The equation of state of the t–J model on the chain

Spin-½ electrons move on an infinite one-dimensional lattice, and the operators c are projected so that no site is doubly occupied. The bonds are j–(j+1). Each site has two bonds.

  H = Σ_bonds [−t T_ij + J(S_i·S_j − (1/4) n_i n_j)],

with T_ij = Σ_σ (c†_iσ c_jσ + h.c.), n_i = n_i↑ + n_i↓ and S_i the spin at i. Here t = 1 and J = 0.4. Let e(n) be the ground-state energy per site at n electrons per site. What do bounds on it prove about the chemical potential, the charge gap at n = 1/2 and phase separation?

Bounds are rounded outwards (lower ones down, upper ones up), the lines' intercepts down and trial values Φ up; a tiny safety margin can shift even round values. Percentages come from the printed numbers.

Lower bounds come from Anderson's argument. In a symmetry-averaged state equivalent terms have equal means, so one cell of H − μ Σ n_i has the same mean as any cluster operator h with the same total coefficient for each type of term. That mean is at least the lowest level of h over all particle numbers. The coefficients are optimized on the sites 0 1 2 3 4, and then on 0 1 2 3 4 5 6 7 8 9, there with T_ij and S_i·S_j allowed on further pairs, in 9 s a point. Upper bounds are from matrix-product states of bond dimension up to 56. The gap between the two is given relative to the energy that the upper bound gains over uncorrelated sites, filled at random.

At n = 1/2, with sites numbered from 1 as listed, the coefficients on five sites, at μ = −0.28, round to
  h = −0.34(T_12 + T_45)/2 − 0.66(T_23 + T_34)/2 + 0.21(S_1·S_2 + S_4·S_5)/2 + 0.19(S_2·S_3 + S_3·S_4)/2 − 0.01(n_1 n_2 + n_4 n_5)/2 − 0.09(n_2 n_3 + n_3 n_4)/2 + 0.05(n_1 + n_5)/2 + 0.14(n_2 + n_4)/2 + 0.09 n_3.
With 0, 1, 2, … electrons the lowest levels are about 0.00, −0.42, −0.575, −0.573, −0.45, −0.01. The proved minimum gives e ≥ −0.5749 − 0.28 × 0.5 = −0.7149. A separate certificate, not shown, has less rounded coefficients, and its own minimum over all particle numbers gives −0.7142.

The table's other lower bounds, including all those on 10 sites, come from separate certificates that are not shown. Unless stated otherwise, what follows uses the better lower bound in each row. Each certificate holds at every density, as a line of slope μ below e(n).
n | lower bound, 5 sites | lower bound, 10 sites | upper bound | uncorrelated sites | gap | the better bound's line
1/5 | −0.4001 | −0.3822 | −0.3757 | −0.0040 | 1.7% | −0.0572 − 1.625n
1/4 | −0.4750 | −0.4597 | −0.4538 | −0.0063 | 1.3% | −0.0867 − 1.492n
1/3 | −0.5896 | −0.5700 | −0.5621 | −0.0111 | 1.4% | −0.1984 − 1.115n
2/5 | −0.6709 | −0.6369 | −0.6260 | −0.0160 | 1.8% | −0.3337 − 0.758n
1/2 | −0.7142 | −0.6914 | −0.6802 | −0.0250 | 1.7% | −0.5509 − 0.281n
3/5 | −0.7260 | −0.6945 | −0.6826 | −0.0360 | 1.8% | −0.8013 + 0.178n
2/3 | −0.6883 | −0.6657 | −0.6561 | −0.0444 | 1.6% | −1.0311 + 0.548n
3/4 | −0.6258 | −0.6025 | −0.5942 | −0.0563 | 1.5% | −1.2985 + 0.928n
4/5 | −0.5814 | −0.5529 | −0.5437 | −0.0640 | 1.9% | −1.4937 + 1.176n
Exactly, e(0) = 0.

Since e is convex, its slopes on either side of n lie between those of any chords to a lower and a higher density. The best chords give:
  n = 1/5: μ ≥ (−0.3822 − 0)/0.2 ≥ −1.92 and μ ≤ (−0.4538 + 0.3822)/0.05 ≤ −1.43
  n = 1/4: μ ≥ (−0.4597 + 0.3757)/0.05 ≥ −1.68 and μ ≤ (−0.5621 + 0.4597)/(1/12) ≤ −1.22
  n = 1/3: μ ≥ (−0.5700 + 0.4538)/(1/12) ≥ −1.40 and μ ≤ (−0.6260 + 0.5700)/(1/15) ≤ −0.84
  n = 2/5: μ ≥ (−0.6369 + 0.5621)/(1/15) ≥ −1.13 and μ ≤ (−0.6802 + 0.6369)/0.1 ≤ −0.43
  n = 1/2: μ ≥ (−0.6914 + 0.6260)/0.1 ≥ −0.66 and μ ≤ (−0.6826 + 0.6914)/0.1 ≤ 0.09
  n = 3/5: μ ≥ (−0.6945 + 0.6802)/0.1 ≥ −0.15 and μ ≤ (−0.6561 + 0.6945)/(1/15) ≤ 0.58
  n = 2/3: μ ≥ (−0.6657 + 0.6826)/(1/15) ≥ 0.25 and μ ≤ (−0.5942 + 0.6657)/(1/12) ≤ 0.86
  n = 3/4: μ ≥ (−0.6025 + 0.6561)/(1/12) ≥ 0.64 and μ ≤ (−0.5437 + 0.6025)/0.05 ≤ 1.18
  n = 4/5: μ ≥ (−0.5529 + 0.5942)/0.05 ≥ 0.82
The charge gap at n = 1/2, the jump of the slope, is at most 0.09 + 0.66 = 0.75. Chords cannot show that it is positive.

If two densities coexist, e is linear between them. That rules out these pairs, and any that enclose them:
  0 and 1/4: mixed with weights 1/5 and 4/5, they have energy at least −0.3678, but e(1/5) ≤ −0.3757;
  1/5 and 1/3: mixed with weights 5/8 and 3/8, they have energy at least −0.4527, but e(1/4) ≤ −0.4538;
  1/4 and 2/5: mixed with weights 4/9 and 5/9, they have energy at least −0.5582, but e(1/3) ≤ −0.5621;
  1/3 and 1/2: mixed with weights 3/5 and 2/5, they have energy at least −0.6186, but e(2/5) ≤ −0.6260;
  2/5 and 3/5: mixed with weights 1/2 and 1/2, they have energy at least −0.6657, but e(1/2) ≤ −0.6802;
  1/2 and 2/3: mixed with weights 2/5 and 3/5, they have energy at least −0.6760, but e(3/5) ≤ −0.6826;
  3/5 and 3/4: mixed with weights 5/9 and 4/9, they have energy at least −0.6537, but e(2/3) ≤ −0.6561.

At a given μ the density minimizes e − μn. A line a + sn and a trial value Φ of e − μn then require a + (s − μ)n ≤ Φ.
  At μ = −1.1 the state with n = 1/3 reaches −0.1954, so n ≥ (−0.1954 + 0.0867)/(−1.492 + 1.1) ≥ 0.27 and n ≤ (−0.1954 + 0.3337)/(−0.758 + 1.1) ≤ 0.41.
  At μ = −0.5 the state with n = 1/2 reaches −0.4302, so n ≥ (−0.4302 + 0.1984)/(−1.115 + 0.5) ≥ 0.37 and n ≤ (−0.4302 + 0.8013)/(0.178 + 0.5) ≤ 0.55.
  At μ = 0.1 the state with n = 3/5 reaches −0.7426, so n ≥ (−0.7426 + 0.5509)/(−0.281 − 0.1) ≥ 0.50 and n ≤ (−0.7426 + 1.0311)/(0.548 − 0.1) ≤ 0.65.
  At μ = 0.6 the state with n = 2/3 reaches −1.0561, so n ≥ (−1.0561 + 0.8013)/(0.178 − 0.6) ≥ 0.60 and n ≤ (−1.0561 + 1.2985)/(0.928 − 0.6) ≤ 0.74.